Vibrational levels v = 0 to 5 of ⁹Be²⁰⁹Bi

The ⁴Σ⁻ state of ⁹Be²⁰⁹Bi, not rotating and with electron spin ignored, is modelled in cm⁻¹ on the whole line by

H = −7.044 d²/dx² + V, V = 4755y² + 690y³ − 850y⁴ − 540y⁵ + 90y⁶, y = 1 − e⁻ˣ < 1.

Here x = 1.9(r − 2.54) for a bond length r in Å, and the reduced mass 8.6396 u gives the kinetic coefficient K = 7.044. V was fitted to CCSD(T)/def2-TZVPP energies from 2.16 to 3.11 Å (rms error 10 cm⁻¹ about its unrounded minimum) and made to keep a single well outside that range; the rounded numbers define H.

Enclose the eigenvalues E₀ < … < E₅. Could a single Morse curve have these 6 levels? All claims are about this model, not about experiment.

Bounds, including derived ones and any figure marked "at least", are rounded outwards (lower ones down, upper ones up). Unless stated otherwise, widths and differences come from the printed numbers.

A lower bound on E₅ from a trial function needs one on E₆ first. The Morse curve M = 3970(y + 0.023)² − 12 lies under V, since V − M ≈ 9.9 − 182.6y + 785y² + 690y³ − 850y⁴ − 540y⁵ + 90y⁶ is never negative for y ≤ 1 (Sturm's theorem). Its levels, 342.1453(v + ½) − 7.044(v + ½)² − 12, are lower bounds by the min–max principle: E₀ ≥ 157.3, E₁ ≥ 485.3, E₂ ≥ 799.3, E₃ ≥ 1099.2, E₄ ≥ 1385.0, E₅ ≥ 1656.7 and E₆ ≥ 1914.3.

As trial functions take φ_v = exp(−(25.06 − v)x − 25.2e⁻ˣ) L_v^(50.12 − 2v)(50.4e⁻ˣ), with L a Laguerre polynomial. They are the eigenfunctions of a Morse curve close to 4473.2(y + 0.0143)², and their mean energies ε and variances σ² are rational. Kato's inequalities, ε − σ²/(β − ε) ≤ E_v ≤ ε + σ²/(ε − α) for E_(v−1) ≤ α < ε < β ≤ E_(v+1), pass each level's best bound so far to its neighbour. Going down, the first step is 1778.193 − 777.14/(1914.3 − 1778.193) for E₅. Going up from E₀ ≤ 180.98, the first step is 531.184 + 344.0/350.204 for E₁.

v | ε | σ² | lower | upper
0 | 180.974 | 205.9 | 180.38 | 180.98
1 | 531.184 | 344.0 | 530.15 | 532.17
2 | 866.312 | 325.0 | 865.29 | 867.29
3 | 1186.034 | 358.06 | 1184.84 | 1187.16
4 | 1490.072 | 508.78 | 1488.27 | 1491.76
5 | 1778.193 | 777.14 | 1772.48 | 1780.91

Lehmann's method uses all functions at once: if (H − λ)(H − 1914.3) is negative on a j-dimensional space, at least j levels lie between λ and 1914.3, and as at most 6 lie below that, E_(6−j) > λ. Take exp(−(20.06 + k)x − 25.2e⁻ˣ) for k = 0, …, N − 1, which span φ₀ to φ₅ at N = 6. With Ritz values from above, the widths, in parts per million of the fundamental (350.7 cm⁻¹), are as follows. The first row is the table above, and the others are taken before rounding. Only the first row's time includes optimizing the exponents.

functions | E₀ | E₁ | E₂ | E₃ | E₄ | E₅ | time
one each | 1700 | 5800 | 5700 | 6600 | 10000 | 24000 | 600 ms
N = 6 | 3.7 | 68 | 350 | 970 | 2800 | 14000 | 8 ms
N = 10 | <0.001 | 0.0013 | 0.043 | 0.30 | 0.97 | 450 | 20 ms
N = 14 | <0.001 | <0.001 | <0.001 | <0.001 | 0.0034 | 1.3 | 10 ms
N = 18 | <0.001 | <0.001 | <0.001 | <0.001 | <0.001 | 0.040 | 20 ms

Combining the same 6 functions divides the width by 460 for E₀, and by 1.7 for E₅. For v = 1 and 2, ε is provably below E_v (by up to 0.081), so the mean alone would have been a false upper bound. The best of these enclosures for ⁹Be²⁰⁹Bi, rounded outwards, are:

v | E_v | E_v − 2E_(v−1) + E_(v−2)
0 | [180.49820, 180.49821] | –
1 | [531.19742, 531.19743] | –
2 | [866.39341, 866.39342] | [−15.50325, −15.50321]
3 | [1185.95664, 1185.95665] | [−15.63278, −15.63274]
4 | [1489.73731, 1489.73732] | [−15.78258, −15.78254]
5 | [1777.56909, 1777.56911] | [−15.94891, −15.94886]

A Morse spectrum has equal second differences, so these levels are not one. Extrapolating it from the lowest three gives 10E₂ − 15E₁ + 6E₀ for v = 5. That lies in [1778.96185, 1778.96216], and is too high by at least 1.3 cm⁻¹.

Gaps and ratios use the printed bounds unless stated. Intermediate decimals and uncertified values are each rounded from full precision.